Ground-state bootstrap of coupled anharmonic modes

On the whole of ℝ², with ħ = 1, H = ½(p_x² + p_y²) + V and
  V = 0.5x⁴ + 2y² + 0.5y⁴ + x²y² − 0.5y³.
Bound the ground energy E₀ on both sides.

Bounds, including derived ones, are rounded outwards (lower ones down, upper ones up). Widths and growth factors come from the printed numbers, and keep two significant digits.

The ground state is invariant under x → −x. The partial derivatives of V are
  V_x = 2x³ + 2xy²
  V_y = 2x²y + 2y³ − 1.5y² + 4y
Stationarity, ⟨[H, O]⟩ = 0, gives
  O = xp_x: ⟨p_x²⟩ = 2⟨x⁴⟩ + 2⟨x²y²⟩
  O = yp_y: ⟨p_y²⟩ = 2⟨x²y²⟩ + 2⟨y⁴⟩ − 1.5⟨y³⟩ + 4⟨y²⟩
  O = p_y: 2⟨x²y⟩ + 2⟨y³⟩ − 1.5⟨y²⟩ + 4⟨y⟩ = 0
So E₀ = ⟨ε⟩, with ε = 1.5x⁴ + 3x²y² + 1.5y⁴ − 1.25y³ + 4y².

Every state has ⟨O†O⟩ ≥ 0, and the ground state also has ⟨O†[H, O]⟩ ≥ 0, as O cannot lower its energy. For O = ∂_x + W, with a polynomial W, these are ⟨P⟩ ≥ 0 and ⟨N⟩ ≥ 0, where
  P = xV_x + W² − W_x, N = ½V_xx − 2WV_x + 0.5|∇W|², and likewise in the other variables.

From below:
  O = ∂_x + 1.1x + 0.1xy: P₁ = 2x⁴ + 2.01x²y² + 0.22x²y + 1.21x² − 0.1y − 1.1
  O = ∂_y − 0.1 + 2.2y − 0.2y²: P₂ = 2x²y² + 2.04y⁴ − 2.38y³ + 8.88y² − 0.04y − 2.19
  ε − 0.5P₁ − 0.5P₂ = 0.5x⁴ + 0.995x²y² + 0.48y⁴ − 0.11x²y − 0.06y³ − 0.605x² − 0.44y² + 0.07y + 1.645
This equals 1.456 + 0.17x²y² + vᵀGv, where the positive pivots of G's Gaussian elimination show that it is a sum of squares:
  v = (y², x², y, 1), G = [0.48, 0.4125, −0.03, −0.25; 0.4125, 0.5, −0.055, −0.3025; −0.03, −0.055, 0.06, 0.035; −0.25, −0.3025, 0.035, 0.189], pivots ≈ 0.48, 0.15, 0.052, 0.0059
Hence E₀ ≥ 1.456.

From above:
  O = ∂_x + 0.2x − 0.1xy + x³ + 0.3xy²: P₃ = x⁶ + 0.6x⁴y² + 0.09x²y⁴ − 0.2x⁴y − 0.06x²y³ + 2.4x⁴ + 2.13x²y² − 0.04x²y − 2.96x² − 0.3y² + 0.1y − 0.2
  O = ∂_x + 1.9x + 0.1xy + 0.1x³ + 0.1xy²: N₄ = −0.4x⁶ − 0.8x⁴y² − 0.4x²y⁴ − 0.4x⁴y − 0.4x²y³ − 7.555x⁴ − 7.55x²y² + 0.005y⁴ + 0.05x²y + 0.01y³ + 3.575x² + 1.195y² + 0.19y + 1.805
  O = ∂_y − 0.1 + 1.6y + 0.2x² − 0.5y² + 0.8x²y + 0.8y³: P₅ = 0.64x⁴y² + 1.28x²y⁴ + 0.64y⁶ + 0.32x⁴y − 0.48x²y³ − 0.8y⁵ + 0.04x⁴ + 4.36x²y² + 4.81y⁴ + 0.48x²y − 3.26y³ − 0.84x² + 4.26y² + 0.68y − 1.59
  O = ∂_y + 2.5y + 0.1y³: N₆ = −0.4x²y⁴ − 0.4y⁶ + 0.3y⁵ − 10x²y² − 10.755y⁴ + 7.5y³ + x² − 16.25y² − 1.5y + 5.125
  −ε − 0.12P₃ − 0.3N₄ − 0.16P₅ − 0.26N₆ − 0.03V_y = 0.0656x⁴y² + 0.0084x²y⁴ + 0.0016y⁶ + 0.0928x⁴y + 0.204x²y³ + 0.05y⁵ + 0.4721x⁴ + 0.9118x²y² + 0.5252y⁴ − 0.147x²y − 0.2414y³ − 0.8429x² − 0.7341y² + 0.0922y − 1.5956
This equals −1.98 + vᵀGv:
  v = (y³, x²y, y², x², y, 1), G = [0.0016, 0.0042, 0.025, 0.021, −0.0053, −0.02; 0.0042, 0.0656, 0.081, 0.0464, −0.006, −0.036; 0.025, 0.081, 0.5358, 0.4619, −0.1007, −0.42; 0.021, 0.0464, 0.4619, 0.4721, −0.0375, −0.42145; −0.0053, −0.006, −0.1007, −0.0375, 0.1059, 0.0461; −0.02, −0.036, −0.42, −0.42145, 0.0461, 0.3844], pivots ≈ 0.0016, 0.055, 0.14, 0.063, 0.040, 0.0039
Hence E₀ ≤ 1.98.

Give weight 1 to x and y and weight 2 to each momentum. Both conditions, for all O up to a total weight, and stationarity, for products of two such O, form a semidefinite program in the moments. Its least and greatest ⟨H⟩ bound E₀, and its duals are checked exactly. The width between the bounds is relative to the zero-point energy, E₀ − min V ≈ 1.67.

constraints | free moments | lower | upper | width | seconds
⟨V⟩ with position moments only | 8 | −0.0001 | none | — | 0.02
weight 2, without ⟨O†[H, O]⟩ ≥ 0 | 7 | 1.50 | none | — | 0.03
weight 2 (8 operators) | 9 | 1.50 | 1.96 | 0.28 | 0.04
weight 3 (16 operators) | 19 | 1.6710 | 1.690 | 0.011 | 0.07
weight 4 (30 operators) | 29 | 1.6723153 | 1.672417 | 6.1×10⁻⁵ | 0.2
weight 5 (50 operators) | 47 | 1.67231968 | 1.67231975 | 4.2×10⁻⁸ | 0.6

Trial states give E₀ ≤ 1.6743 (Hartree product) and E₀ ≤ 1.67231970 (44 oscillator states a variable). The bootstrap's upper bound passes the first at weight 4.

With constraints left out at weight 4, each bound's distance from the opposite end of the best interval, [1.67231968, 1.67231970], grows by the factor in brackets:

restriction | lower | upper
no product of two momenta | 1.672277 (×9.7) | 1.67252 (×2.1)
no O above weight 2 mixes variables | 1.6698 (×570) | 1.6800 (×79)
⟨O†[H, O]⟩ ≥ 0 only to weight 3, stationarity kept | 1.6711 (×280) | 1.690 (×180)
no O of weight 4 acts on x | 1.6712 (×250) | 1.688 (×160)
no O of weight 4 acts on y | 1.67208 (×54) | 1.6777 (×55)

The same constraints bound other means. The further columns are uncertified.

mean of | certified at weight 4 | a loose optimum at weight 2, without ⟨O†[H, O]⟩ ≥ 0 | Hartree product state
y | [0.05256, 0.05259] | 0.054 | 0.052
x² | [0.33637, 0.33658] | 0.44 | 0.34
y² | [0.21274, 0.21277] | 0.22 | 0.21
x²y² | [0.06782, 0.06789] | 0.033 | 0.071
x⁴ | [0.31034, 0.31049] | 0.25 | 0.31
p_x² | [0.75646, 0.75662] | 0.57 | 0.76

The covariance of x² and y² is in [−0.00380, −0.00366], so they are anticorrelated. O = x − 0.01xy − 0.06x³ − 0.04xy² has zero mean, ⟨O[H, O]⟩ ≤ 0.4364 and ⟨O²⟩ ≥ 0.2953, so E₁ − E₀ ≤ 1.478 (diagonalization gives 1.476). The variance of y is at least 0.209, so the dipole sum rule makes its polarizability at least 4 × 0.209² ≥ 0.174.